Which operators carry a lower bound: 6 electrons in 6 orbitals of the singlet [CH]C#CC#N with its C1–C2 bond stretched to 2.45 Å

The singlet C₄HN (SMILES [CH]C#CC#N, with its heavy atoms numbered from the left), with its C1–C2 bond stretched from 1.24 to 2.45 Å. It lies along z. Bond lengths in Å: C2–C3 1.29. We keep 6 electrons in 6 atom-centred combinations of RHF/6-31G orbitals, and freeze the other 26. They are 1 = sp(C1→C2), 2 = sp(C2→C1), 3 = py(C2), 4 = py(C3), 5 = px(C1), 6 = py(C1).

Let a_p and b_p remove an up and a down electron from orbital p, and E_pq = a_p†a_q + b_p†b_q. Then H = Σ h_pq E_pq + ½ Σ (pq|rs) (E_pq E_rs − δ_qr E_ps) is defined by these rounded integrals, with h_pq = h_qp and (pq|rs) = (qp|rs) = (rs|pq). Any others are set to zero. That can drop small repulsion integrals, apart from their mean field, which we add to h. With that and the rounding, this H is only a model of the active space. Energies are in millihartree.
h11 = −2244, h22 = −2201, h33 = −1900, h44 = −1471, h55 = −1966, h66 = −1996, h12 = −72, h34 = −143, h36 = −8, h46 = 5
(11|11) = 673, (11|22) = 324, (11|33) = 251, (11|44) = 158, (11|55) = 533, (11|66) = 553, (22|22) = 671, (22|33) = 552, (22|44) = 280, (22|55) = 254, (22|66) = 255, (33|33) = 607, (33|44) = 335, (33|55) = 203, (33|66) = 204, (44|44) = 624, (44|55) = 137, (44|66) = 137, (55|55) = 566, (55|66) = 527, (66|66) = 610
(12|12) = 8, (15|15) = 47, (16|16) = 49, (23|23) = 72, (24|24) = 4, (34|34) = 5, (56|56) = 30
(11|12) = −23, (11|34) = −5, (11|36) = −2, (22|12) = −18, (22|34) = −19, (22|36) = −2, (33|12) = −17, (33|34) = −12, (33|36) = −5, (44|12) = −8, (44|34) = −11, (44|36) = −2, (55|12) = −17, (55|34) = −3, (55|36) = −4, (66|12) = −19, (66|34) = −3, (66|36) = −5
(13|16) = 2, (16|23) = 7, (23|24) = −9

E₀ is the lowest energy of this finite-basis H for 6 electrons with total spin 0. ⟨H⟩ is linear in the moments γ_pq = ⟨E_pq⟩ and Γ(pq|rs) = ⟨E_pq E_rs⟩ − δ_qr γ_ps, the spin-free one- and two-electron reduced density matrices (RDMs). As H is real, we can take the state to be real, with γ_pq = γ_qp and Γ(pq|rs) = Γ(rs|pq) = Γ(qp|sr). Minimizing ⟨H⟩ over all values of the moments that meet a chosen set of necessary conditions is a semidefinite program, and gives a lower bound (the variational 2-RDM method, or bootstrap).

Our operators are the excitations E_pq, the triplet excitations M_pq = √6 b_p†a_q, the singlet pairs S_pq = b_q a_p + b_p a_q, the triplet pairs T_pq = √6 a_q a_p, the hole pairs S† and T†, and c_p = √2 a_p and c†. The square roots only clear fractions. Averaging a state over all directions of its spin leaves γ and Γ unchanged, so we always do so, for trial states too. Then γ and Γ determine the averages of our operators' products. Normal ordering gives
⟨E_pq†E_rs⟩ = δ_pr γ_qs + Γ(qp|rs)
⟨M_pq†M_rs⟩ = 3δ_pr γ_qs − Γ(qp|rs) − 2Γ(qs|rp)
⟨S_pq†S_rs⟩ = Γ(pr|qs) + Γ(ps|qr)
⟨T_pq†T_rs⟩ = Γ(pr|qs) − Γ(ps|qr)
For holes, add 2δ_pq w_rs + 2δ_rs w_pq − δ_ps w_rq − δ_rq w_ps to each Γ(pq|rs), where w = δ − γ.

The N-representability conditions that we impose are:
- Sum rules, two for the number of electrons and one for the total spin: R = Σ γ_pp − 6, R_pq = Σ_r Γ(pq|rr) − 5γ_pq and V_pq = Σ_r Γ(pr|rq) + γ_pq are zero.
- Box bounds: 0 ≤ γ_pp ≤ 2, 0 ≤ Γ(pp|qq) ≤ 4, and any other γ is within ±1 and Γ within ±2.
- ⟨A†A⟩ ≥ 0 for each single operator A above.
- The square O†O has ⟨O†O⟩ ≥ 0 for every real combination O of the operators in a chosen basis, so that their moment matrix ⟨A†B⟩ is positive semidefinite. It has a block for each type of operator, and the constant 1 counts as type E. Complete blocks give the P (S, T), Q (S†, T†) and G (E, M) conditions.

This H is small enough to diagonalize, so we do that first. To make a trial state, we take the main kets of the exact lowest state, and optimize and round their amplitudes. This trial state, which we don't normalize, gives an upper bound. In its kets, pq creates the singlet pair a_p†b_q† + a_q†b_p†, and pp creates a_p†b_p†.
ψ = 50|12 34 56⟩ + 34|22 34 56⟩ + 33|12 44 56⟩ + 31|12 33 56⟩ + 29|22 44 56⟩ + 22|11 34 56⟩ + 20|22 33 56⟩ + 17|11 33 56⟩ + 13|11 44 56⟩ + 6|14 23 56⟩ − 3|11 33 45⟩ − 3|12 33 45⟩ − 3|22 45 66⟩ + 2|12 35 44⟩ − 2|12 45 66⟩ − 2|33 44 56⟩ − |12 35 66⟩
Its energy is U ≈ −7556.426. The orbitals hold 0.88, 1.12, 0.97, 1.03, 1.00 and 1.00 electrons. By the gap we mean U minus the lower bound, and by a gain or loss a rise or fall of the lower bound. We also use E₀ to judge our progress and decide when to stop.

We start with all 157 operators in the basis. The bound is then −7564.93, and the gap is 8.50. Adding the T1 and T2 conditions as well, ⟨O†O + OO†⟩ ≥ 0 for every cubic O, would leave 1.188. The question is which of our operators the bound needs, if we let the gap grow to a limit of about 46. Choices are made before rounding, and ties or very near ties are broken arbitrarily. Gains, losses and computed bounds follow from the rounded gaps, so a very small gain or loss shows as zero. Moments, matrix entries, weights and other diagnostics are each rounded from unrounded values, so they can disagree in the last digits, or show as zero when small. Numbers are computed in floating point unless they are called proved. Proved bounds are rounded outwards, and the windows between them come from the printed numbers. By the minimizer we mean the optimal moments, taken near their analytic centre if they aren't unique.

Leaving aside the smallest blocks:
block | operators | gap without it | gap with no other block
E | 37 | 1084 | 162.0
M | 36 | 16.52 | 1322
S | 21 | 20.02 | 1610
S† | 21 | 14.74 | 1659
T | 15 | 8.50 | 2216
T† | 15 | 8.91 | 2190

The dual solution is a certificate: it writes ⟨H⟩ as the bound plus nonnegative terms, such as weighted squares. A term's slack is its value in ψ, so the slacks add up to the gap and show where the bound, or ψ, falls short. In a tight certificate, an operator's square can therefore have a large weight only if the operator nearly annihilates ψ. A certificate's split into squares isn't unique, so squares that we quote in different places can come from different splits.

These are some of the certificate's main squares:
weight | operator | slack
412 | E44 + 0.63 E33 + 0.46 E22 − 2.14 + … | 1.2
205 | E22 + 0.83 E33 − 0.29 E21 − 1.87 + … | 0.7
50 | E33 + 0.34 E43 − 0.33 E34 − 1.17 + … | 0.4
23 | S34 − 0.78 S44 − 0.72 S33 − 0.37 S22 + … | 0.2
18 | M22 + 0.73 M55 + 0.72 M66 + 0.65 M12 + … | 0.7
17 | S44† + 0.83 S34† + 0.31 S33† + 0.18 S11† + … | 0.1
9.3 | M21 + 0.83 M34 + 0.67 M11 + 0.49 M44 + … | 0.2
8.8 | M43 − 0.84 M44 + 0.46 M12 − 0.34 M34 + … | 0.3
The sum E33 + E44 counts the electrons in py(C2) and py(C3) together, and that number fluctuates much less than its parts: its variance is 0.0039 in ψ, against 0.32 for E44 alone.
The operator E33 − E34 takes an electron from the antibonding combination of py(C2) and py(C3), φ3 − φ4 (where φ_p is orbital p), which holds only 0.08 electrons. So its square averages to only 0.23 in ψ, against 1.3 for E33 alone.
The operator S34 − S44 takes an electron from the antibonding combination of py(C2) and py(C3), φ3 − φ4, which holds only 0.08 electrons. So its square averages to only 0.11 in ψ, against 1.3 for S34 alone.

We first remove the whole of blocks T, T†, c and c†, which leaves a gap of 8.93. We then try removing each operator in turn, and drop E15, E25, E35, E41, E45, E51, E52, E53, E54, E55, E56, E65, M13, M14, M15, M23, M24, M25, M31, M32, M33, M35, M41, M42, M45, M51, M52, M53, M54, M56, M61, M62, M65, S15, S25, S35, S45, S56, S15†, S25†, S26†, S35†, S45† and S56†, which add little. That leaves a gap of 9.10. From here we remove one operator at a time. Removing an operator is like adding an infinite ε to its diagonal entry in the moment matrix. As ε grows, the bound falls at the rate Z, the operator's diagonal entry in the certificate's Gram matrix. But Z shrinks as other operators take over, at first over the range r = −Z/(dZ/dε). So Zr is a rough guide to the loss. It is usually too low, and far too low if the others can't take over fully. One extra solve gives Z and r for every operator, from the interior-point solver's Hessian on the central path at a barrier weight of gap/200. The first time, we try every removal by solving again. After that we try the four with the least Zr, five at random, and those that lost least when last tried. We take the one that loses least, and the tables show it with a random sample of the others that we tried.

Next we remove these, with the gap after each: E64 → 9.16; S24 → 9.23; S13 → 9.23; S23 → 9.24; S14 → 9.26; S16 → 9.30; S26 → 9.30; S46† → 9.56.

With 63 operators left, the gap is 9.56. We try 13 removals, and show 7.
operator | Z | r | Zr | loss
E46 | 1.2 | 0.17 | 0.20 | 0.53
M36 | 0.77 | 0.45 | 0.35 | 0.55
S46 | 0.89 | 0.20 | 0.18 | 0.47
S14† | 3.9 | 0.065 | 0.25 | 0.40
S24† | 6.6 | 0.063 | 0.42 | 0.65
S33† | 15 | 0.036 | 0.54 | 0.95
S44† | 25 | 0.012 | 0.30 | 0.26
We remove S44†, which puts a singlet pair into py(C3).
The new minimizer has Γ(14|14) = −0.037 (−0.004 in ψ; coefficient 0 in ⟨H⟩) and Γ(14|24) = −0.05 (−0.01 in ψ; coefficient 0 in ⟨H⟩). For A = S44†, B = S11†, C = S12† and D = S34†,
⟨A†A⟩ = 4 − 4γ44 + 2Γ(44|44) = 0.52
⟨A†B⟩ = 2Γ(14|14) = −0.075, ⟨B†B⟩ = 4 − 4γ11 + 2Γ(11|11) = 0.79
⟨A†C⟩ = 2Γ(14|24) = −0.099, ⟨B†C⟩ = −2γ12 + 2Γ(11|12) = −1.03, ⟨C†C⟩ = 2 − γ11 − γ22 + Γ(11|22) + Γ(12|21) = 1.41
⟨A†D⟩ = −2γ34 + 2Γ(34|44) = −0.851, ⟨B†D⟩ = 2Γ(13|14) = 0.02, ⟨C†D⟩ = Γ(13|24) + Γ(14|23) = 0.10, ⟨D†D⟩ = 2 − γ33 − γ44 + Γ(33|44) + Γ(34|43) = 1.34
So O = A + 0.8B + 0.6C + 0.6D has ⟨O†O⟩ = −0.14, against 0.009 in ψ.

Next we remove these, with the gap after each: S16† → 10.08; S14† → 10.23.

With 60 operators left, the gap is 10.23. We try 12 removals, and show 6.
operator | Z | r | Zr | loss
E13 | 2.6 | 0.13 | 0.34 | 0.67
E16 | 2.9 | 0.33 | 1.0 | 3.12
M16 | 0.70 | 1.2 | 0.84 | 0.60
M64 | 0.60 | 0.48 | 0.29 | 0.78
S46 | 0.83 | 0.22 | 0.18 | 0.59
S13† | 1.6 | 0.15 | 0.24 | 0.22
We remove S13†, which puts a singlet pair into sp(C1→C2) and py(C2).
The new minimizer has Γ(23|32) = −0.66 (−0.61 in ψ; coefficient 72 in ⟨H⟩) and Γ(12|33) = 0.79 (0.84 in ψ; coefficient −34 in ⟨H⟩). For A = S23†, B = S24† and C = S13†,
⟨A†A⟩ = 2 − γ22 − γ33 + Γ(22|33) + Γ(23|32) = 0.279
⟨A†B⟩ = −γ34 + Γ(22|34) + Γ(23|42) = −0.382, ⟨B†B⟩ = 2 − γ22 − γ44 + Γ(22|44) + Γ(24|42) = 0.53
⟨A†C⟩ = −γ12 + Γ(12|33) + Γ(13|32) = −0.427, ⟨B†C⟩ = Γ(12|34) + Γ(14|32) = 0.455, ⟨C†C⟩ = 2 − γ11 − γ33 + Γ(11|33) + Γ(13|31) = 0.76
So O = A + 0.5B + 0.3C has ⟨O†O⟩ = −0.022, against 0.027 in ψ.

Next we remove these, with the gap after each: S23† → 10.45; S24† → 10.45; M36 → 10.76; S44 → 11.14.

With 55 operators left, the gap is 11.14. We try 12 removals, and show 6.
operator | Z | r | Zr | loss
M26 | 1.2 | 0.79 | 0.95 | 0.53
M63 | 0.35 | 0.68 | 0.24 | 0.66
M64 | 0.39 | 0.54 | 0.21 | 0.89
S46 | 1.4 | 0.27 | 0.38 | 0.56
S11† | 11 | 0.24 | 2.6 | 6.44
S36† | 0.61 | 0.63 | 0.38 | 0.64
We remove M26, which moves an electron from py(C1) to sp(C2→C1) and flips its spin.
The new minimizer has γ66 = 0.84 (1.00 in ψ), Γ(12|66) = 0.97 (0.86 in ψ; coefficient −38 in ⟨H⟩), Γ(11|66) = 0.72, Γ(16|61) = −0.48, Γ(16|62) = −0.36, Γ(22|66) = 1.03 and Γ(26|62) = −0.46. For O = M26 + 0.8 M16,
⟨O†O⟩ = [3γ66 − 2Γ(22|66) − Γ(26|62)] + 0.64[3γ66 − 2Γ(11|66) − Γ(16|61)] − 1.6[2Γ(12|66) + Γ(16|62)] = 0.92 + 1.00 − 2.53 = −0.61, against 0.32 in ψ.

Next we remove these, with the gap after each: M16 → 11.67; M46 → 12.24.

With 52 operators left, the gap is 12.24. We try 18 removals, and show 6.
operator | Z | r | Zr | loss
E26 | 4.2 | 0.40 | 1.7 | 1.08
E61 | 2.0 | 0.25 | 0.50 | 2.32
M64 | 0.92 | 0.83 | 0.76 | 2.21
S36 | 4.1 | 0.31 | 1.3 | 1.93
S12† | 11 | 0.16 | 1.8 | 8.39
S36† | 0.70 | 0.66 | 0.46 | 0.78
We remove S36†, which puts a singlet pair into py(C2) and py(C1).
The new minimizer has γ36 = 0.18 (0.05 in ψ; coefficient −16 in ⟨H⟩) and Γ(33|34) = 0.40 (0.44 in ψ; coefficient −24 in ⟨H⟩). For A = S33†, B = S34†, C = S36† and D = S66†,
⟨A†A⟩ = 4 − 4γ33 + 2Γ(33|33) = 0.733
⟨A†B⟩ = −2γ34 + 2Γ(33|34) = −0.974, ⟨B†B⟩ = 2 − γ33 − γ44 + Γ(33|44) + Γ(34|43) = 1.343
⟨A†C⟩ = −2γ36 + 2Γ(33|36) = −0.261, ⟨B†C⟩ = −γ46 + Γ(33|46) + Γ(34|63) = 0.10, ⟨C†C⟩ = 2 − γ33 − γ66 + Γ(33|66) + Γ(36|63) = 0.66
⟨A†D⟩ = 2Γ(36|36) = −0.09, ⟨B†D⟩ = 2Γ(36|46) = −0.07, ⟨C†D⟩ = −2γ36 + 2Γ(36|66) = −0.19, ⟨D†D⟩ = 4 − 4γ66 + 2Γ(66|66) = 1.07
So O = A + 0.7B + 0.3C + 0.2D has ⟨O†O⟩ = −0.063, against 0.030 in ψ.

With 51 operators left, the gap is 13.02. We try 10 removals, and show 7.
operator | Z | r | Zr | loss
E11 | 8.6 | 0.064 | 0.55 | 21.5
E14 | 9.1 | 0.11 | 1.0 | 3.02
E46 | 1.1 | 0.37 | 0.41 | 2.50
E62 | 0.81 | 0.28 | 0.23 | 0.73
M44 | 20 | 1.1 | 22 | 16.78
S46 | 1.8 | 0.39 | 0.70 | 0.92
S34† | 3.2 | 0.11 | 0.35 | 0.96
We remove E62, which moves an electron from sp(C2→C1) to py(C1).
The new minimizer has Γ(14|26) = 0.34 (0.00 in ψ; coefficient 0 in ⟨H⟩). For A = E62, B = E14, C = E61 and D = E24,
⟨A†A⟩ = γ22 + Γ(26|62) = 0.62
⟨A†B⟩ = Γ(14|26) = 0.34, ⟨B†B⟩ = γ44 + Γ(14|41) = 0.52
⟨A†C⟩ = γ12 + Γ(16|62) = 0.48, ⟨B†C⟩ = Γ(14|16) = 0.01, ⟨C†C⟩ = γ11 + Γ(16|61) = 0.35
⟨A†D⟩ = Γ(24|26) = 0.08, ⟨B†D⟩ = Γ(14|42) = −0.45, ⟨C†D⟩ = Γ(16|24) = −0.03, ⟨D†D⟩ = γ44 + Γ(24|42) = 0.50
So O = A − 0.9B − 0.9C − 0.8D has ⟨O†O⟩ = −0.63, against 0.23 in ψ.

Next we remove these, with the gap after each: S46 → 14.43; S36 → 15.24; E26 → 16.58; S34† → 17.91.

With 46 operators left, the gap is 17.91. We try 11 removals, and show 6.
operator | Z | r | Zr | loss
E16 | 1.8 | 0.52 | 0.94 | 8.01
E31 | 3.7 | 0.24 | 0.89 | 1.59
M64 | 0.58 | 1.1 | 0.64 | 1.78
S22 | 7.9 | 0.18 | 1.4 | 1.94
S34 | 1.9 | 0.22 | 0.42 | 0.83
S66† | 3.1 | 0.47 | 1.5 | 5.58
We remove S34, which takes a singlet pair from py(C2) and py(C3).
The new minimizer has Γ(36|36) = −0.36 (0.00 in ψ; coefficient 0 in ⟨H⟩), Γ(33|33) = 0.26, Γ(33|34) = 0.38, Γ(33|44) = 0.70, Γ(34|43) = 0.62, Γ(36|46) = 0.09 and Γ(66|66) = 0.62. For O = S33 − 0.5 S34 + 0.5 S66,
⟨O†O⟩ = 2Γ(33|33) + 0.25[Γ(33|44) + Γ(34|43)] + 0.5Γ(66|66) − 2Γ(33|34) + 2Γ(36|36) − Γ(36|46) = 0.52 + 0.33 + 0.31 − 0.76 − 0.72 − 0.09 = −0.41, against 0.045 in ψ.

With 45 operators left, the gap is 18.74. We try 8 removals, and show 7.
operator | Z | r | Zr | loss
E16 | 1.8 | 0.39 | 0.70 | 7.41
E31 | 4.2 | 0.24 | 1.0 | 1.78
E61 | 1.1 | 0.39 | 0.43 | 6.38
M22 | 18 | 0.10 | 1.8 | 5.23
M64 | 0.56 | 1.0 | 0.56 | 1.57
S33 | 0.80 | 0.38 | 0.30 | 0.65
S55† | 4.2 | 0.50 | 2.1 | 7.71
We remove S33, which takes a singlet pair from py(C2).
The new minimizer has Γ(36|36) = −0.417 (0.00 in ψ; coefficient 0 in ⟨H⟩), Γ(33|33) = 0.252 and Γ(66|66) = 0.54. For O = S33 + 0.7 S66,
⟨O†O⟩ = 2Γ(33|33) + 0.98Γ(66|66) + 2.8Γ(36|36) = 0.504 + 0.529 − 1.168 = −0.135, against 0.59 in ψ.

With 44 operators left, the gap is 19.39. We try 15 removals, and show 7.
operator | Z | r | Zr | loss
E13 | 6.0 | 0.20 | 1.2 | 2.73
E14 | 7.0 | 0.15 | 1.1 | 2.24
E16 | 1.9 | 0.35 | 0.67 | 7.17
E46 | 1.6 | 0.43 | 0.69 | 4.87
M63 | 0.89 | 1.3 | 1.2 | 2.72
S22 | 5.5 | 0.13 | 0.72 | 0.94
S55† | 3.7 | 0.42 | 1.6 | 8.08
We remove S22, which takes a singlet pair from sp(C2→C1).
The new minimizer has Γ(26|26) = 0.18 (0.00 in ψ; coefficient 0 in ⟨H⟩), Γ(16|26) = −0.19 (0.00 in ψ; coefficient 0 in ⟨H⟩), Γ(11|22) = 0.81, Γ(12|21) = 0.58, Γ(12|22) = 0.54, Γ(22|22) = 0.44 and Γ(66|66) = 0.51. For O = S22 − 0.8 S12 − 0.6 S66,
⟨O†O⟩ = 2Γ(22|22) + 0.64[Γ(11|22) + Γ(12|21)] + 0.72Γ(66|66) − 3.2Γ(12|22) − 2.4Γ(26|26) + 1.92Γ(16|26) = 0.88 + 0.89 + 0.37 − 1.73 − 0.43 − 0.36 = −0.38, against 0.016 in ψ.

With 43 operators left, the gap is 20.33. We try 12 removals, and show 8.
operator | Z | r | Zr | loss
E13 | 6.8 | 0.19 | 1.3 | 3.09
E21 | 26 | 0.53 | 14 | 39.6
E46 | 1.5 | 0.44 | 0.66 | 4.74
E61 | 1.1 | 0.47 | 0.52 | 5.48
M11 | 13 | 0.25 | 3.3 | 5.24
M64 | 0.75 | 1.0 | 0.75 | 1.82
M66 | 13 | 0.44 | 5.7 | 9.30
S55† | 2.4 | 0.69 | 1.7 | 8.82
We remove M64, which moves an electron from py(C3) to py(C1) and flips its spin.
The new minimizer has Γ(55|55) = 0.92 (0.00 in ψ) and Γ(35|56) = 0.41 (−0.01 in ψ; coefficient 0 in ⟨H⟩). For A = M55, B = M63 and C = M64,
⟨A†A⟩ = 3γ55 − 3Γ(55|55) = 0.98
⟨A†B⟩ = −2Γ(35|56) − Γ(36|55) = −1.03, ⟨B†B⟩ = 3γ33 − 2Γ(33|66) − Γ(36|63) = 1.83
⟨A†C⟩ = −2Γ(45|56) − Γ(46|55) = 0.58, ⟨B†C⟩ = 3γ34 − 2Γ(34|66) − Γ(36|64) = 1.45, ⟨C†C⟩ = 3γ44 − 2Γ(44|66) − Γ(46|64) = 1.89
So O = A + B − 0.8C has ⟨O†O⟩ = −1.3, against 3.0 in ψ.

Next we remove these, with the gap after each: E14 → 23.28; S22† → 24.90; S33† → 26.18; E13 → 28.22; M63 → 32.6; E46 → 34.2.

With 36 operators left, the gap is 34.2. We try 11 removals, and show 5.
operator | Z | r | Zr | loss
E11 | 6.3 | 0.073 | 0.46 | 39.2
E16 | 2.2 | 1.1 | 2.4 | 14.4
E44 | 459 | 2.9 | 1331 | 937
S66 | 5.9 | 1.7 | 10 | 13.9
S66† | 2.0 | 1.2 | 2.4 | 5.5
We remove S66†, which puts a singlet pair into py(C1).
The new minimizer has Γ(16|26) = −0.55 (0.00 in ψ; coefficient 0 in ⟨H⟩) and γ11 = 1.05 (0.88 in ψ). For A = S11†, B = S12† and C = S66†,
⟨A†A⟩ = 4 − 4γ11 + 2Γ(11|11) = 0.50
⟨A†B⟩ = −2γ12 + 2Γ(11|12) = −0.69, ⟨B†B⟩ = 2 − γ11 − γ22 + Γ(11|22) + Γ(12|21) = 1.13
⟨A†C⟩ = 2Γ(16|16) = −0.50, ⟨B†C⟩ = 2Γ(16|26) = −1.11, ⟨C†C⟩ = 4 − 4γ66 + 2Γ(66|66) = 2.20
So O = A + 0.9B + 0.6C has ⟨O†O⟩ = −0.83, against 0.051 in ψ.

Next we remove these, with the gap after each: S12† → 42.2; S12 → 42.3; S11† → 44.6; S55† → 44.6.

Every removal that we try now would take the gap past our limit, so we stop. A check of all the removals shows that the cheapest, of M66, would raise it to 50.0. We end with these 31 operators, for which the bound is −7601.0 and the gap is 44.6:
Block E: 1, E11, E12, E16, E21, E22, E23, E24, E31, E32, E33, E34, E36, E42, E43, E44, E61, E63, E66
Block M: M11, M12, M21, M22, M34, M43, M44, M55, M66
Block S: S11, S55, S66

Losses don't add. Two operators that can stand in for each other lose more together than the sum, and two that need each other lose less. We try a random 40 of the 293 pairs that share an orbital or a block. These are the three that lose most relative to the sum, the two that lose least, and two more at random:
A | B | without A | without B | without both
1 | E11 | 605 | 41.4 | 1138
1 | E44 | 605 | 933 | 956
E16 | S11 | 16.5 | 126.1 | 194.1
E21 | M22 | 56.3 | 12.8 | 132.6
E23 | E43 | 155.0 | 49.2 | 209.1
E33 | E34 | 1036 | 51.4 | 1150
M55 | M66 | 8.6 | 5.4 | 9.0

For a proof in whole numbers, we take the conditions that we chose, and leave out operators or split blocks wherever that loses little. We then search for whole numbers near their sum-of-squares certificate for 4⟨H⟩, by lattice reduction and simulated annealing, having found nothing good enough for 2⟨H⟩. Each Gram matrix Z below is given by its lower triangle. It is positive semidefinite, since in Gaussian elimination every pivot is positive, and so Σ Z_AB ⟨A†B⟩ ≥ 0.

1: 11599
E44: −3779 1846
E33: −3973 1119 1656
E22: −3554 781 1179 1457
E34: 40 234 −180 −112 144
E12: −1019 274 300 412 −1 130
E43: 193 −302 72 38 −119 −15 126
E21: 957 −238 −304 −392 15 −116 1 115
E11: −158 −5 52 57 −20 0 12 0 49
E36: 147 −78 −82 −5 13 0 −1 −1 1 32
E63: −174 86 78 13 1 1 −13 0 7 0 16
E66: 150 −50 −36 −48 −7 −17 7 9 −6 −1 −3 8
Pivots: 11599, 615, 245, 50, 6.6, 3.6, 7.2, 1.3, 0.08, 0.48, 0.73, 0.58

E23: 209
E32: 144 147
E24: −122 −63 82
E42: 27 66 8 58
E16: 17 11 −7 8 16
E31: 0 −8 0 0 8 12
E61: 17 11 −8 7 8 8 8
Pivots: 209, 48, 1.5, 2.0, 7.6, 1.7, 0.09

M22: 113
M44: 77 91
M34: 61 75 71
M55: 77 63 57 62
M11: 44 60 59 44 58
M43: −47 −63 −43 −33 −35 55
M21: −41 −4 7 −18 22 3 54
M12: 53 8 −3 22 −10 −7 −44 53
M66: 65 51 48 52 36 −24 −16 20 46
Pivots: 113, 39, 9.1, 2.3, 8.0, 0.26, 0.92, 0.55, 0.44

S11: 70
S66: 45 34
S55: 47 30 32
Pivots: 70, 5.1, 0.43

Single squares, with |O|² = O†O: 226|T12†|²
Sum rules: −2908 R + 1154 R11 − 128 R12 + 104 R22 − 254 R33 + 24 R34 − 32 R36 − 392 R44 + 1066 R55 + 1142 R66 + 176 V11 + 16 V12 + 120 V22 − 188 V33 + 96 V34 + 64 V44 + 188 V55 + 140 V66
Subtract the averages of all these from 4⟨H⟩. For example, these coefficients of 4⟨H⟩ split as follows:
γ12: −576 = −924 (E) − 306 (M) + 656 (sum rules) − 2 (remainder)
γ34: −1144 = −742 (E) − 378 (M) − 24 (sum rules)
Γ(12|66): −152 = −16 (E) − 8 (M) − 128 (sum rules)
Γ(22|34): −152 = −148 (E) − 28 (M) + 24 (sum rules)
Γ(23|32): 288 = 356 (E) − 68 (sum rules)
The remainder is −30403 − 2γ12 + 14γ46 + Γ(11|11) + 3Γ(44|44) + 4Γ(55|66), which by the box bounds is at least −30419.
So E₀ ≥ −30419/4. The computed bound was −7601.0, so this shorter proof gives up 3.8.

With the trial state, we have proved −7604.8 ≤ E₀ ≤ −7556.4, a window of 48.4. Our earlier diagonalization gave E₀ ≈ −7557.3, so the lower bound is off by 47.5 and the upper by 0.9.